A conformal image of the disc, of degree 7 and with twofold symmetry

The region is the image of |z| < 1 under f = z + z³/4 + z⁵/10 + z⁷/14. Bound the lowest eigenvalue λ of the continuum −∇² with a hard wall.

Bounds are rounded outwards (lower ones down, upper ones up). Gaps and percentages come from the printed bounds.

Here f′ = 1 + 3z²/4 + z⁴/2 + z⁶/2. As (1 − z²)f′ = 1 − z²/4 − z⁴/4 − z⁸/2 has a positive real part, f is close-to-convex and so one-to-one (Kaplan). Pulled back to the disc, with z = r exp(iθ), the problem is −∇²ψ = λ|f′|²ψ. The area is π(1 + 3/16 + 1/20 + 1/28) ≤ 1.27322π, so with j = 2.4048255…, Faber–Krahn gives λ ≥ j²/1.27322 ≥ 4.542. The trial state 1 − r² gives λ ≤ 1/(1/6 + 3/320 + 1/840 + 1/2016) ≤ 5.627. The torsion function solves −∇²w₁ = |f′|² term by term:

source | term of w₁ | ∫source×w₁/π
1 | (1 − r²)/4 | 0.139918
9r⁴/16 | (1 − r⁶)/64 | 0.013644
r⁸/4 | (1 − r¹⁰)/400 | 0.002476
r¹²/4 | (1 − r¹⁴)/784 | 0.001343
3r²/2 × cos 2θ | (r² − r⁴)/8 × cos 2θ | 89/8960
3r⁶/4 × cos 2θ | (r² − r⁸)/80 × cos 2θ | 0.002048
r¹⁰/2 × cos 2θ | (r² − r¹²)/280 × cos 2θ | 0.000745
r⁴ × cos 4θ | (r⁴ − r⁶)/20 × cos 4θ | 0.001168
3r⁸/4 × cos 4θ | (r⁴ − r¹⁰)/112 × cos 4θ | 3/6272
r⁶ × cos 6θ | (r⁶ − r⁸)/28 × cos 6θ | 1/3136

The last column adds up to m₁ ≤ 0.17208. The disc with the same torsional rigidity πm₁ has a lower level (Kohler-Jobin), so λ ≥ j²/√(8m₁) ≥ 4.9289. Iterate −∇²wₙ₊₁ = |f′|²wₙ exactly, with mₙ = ∫|f′|²wₙ/π and m₀ = area/π. Then wₙ has the energy m₂ₙ₋₁/m₂ₙ, an upper bound, and the variance m₂ₙ₋₂/m₂ₙ − (m₂ₙ₋₁/m₂ₙ)². From below, Payne–Rayner's (∫ψ)² ≥ (4π/λ)∫ψ² gives λ²ⁿ⁺¹ ≥ 4/m₂ₙ, and Temple can use λ₂ ≥ 9.08, twice Faber–Krahn's bound (Krahn–Szegő).

n | m₂ₙ₋₁ | m₂ₙ | variance | Payne–Rayner | Temple | upper | Temple's gap/upper | time so far
1 | 0.172073 | 0.0310195 | 10.274 | 5.0521 | 2.639 | 5.548 | 52% | 2 ms
2 | 0.00578856 | 0.00108805 | 0.21 | 5.1651 | 5.265 | 5.321 | 1.1% | 10 ms
3 | 0.000204903 | 3.86092×10⁻⁵ | 0.016 | 5.2057 | 5.3029 | 5.3072 | 0.081% | 50 ms

The best mixtures of the first two, three and four iterates put λ in [5.280, 5.311], [5.30530, 5.30581] and [5.305774, 5.305776]. Against the last upper bound, Faber–Krahn is 14% too low, and Kohler-Jobin 7.1%.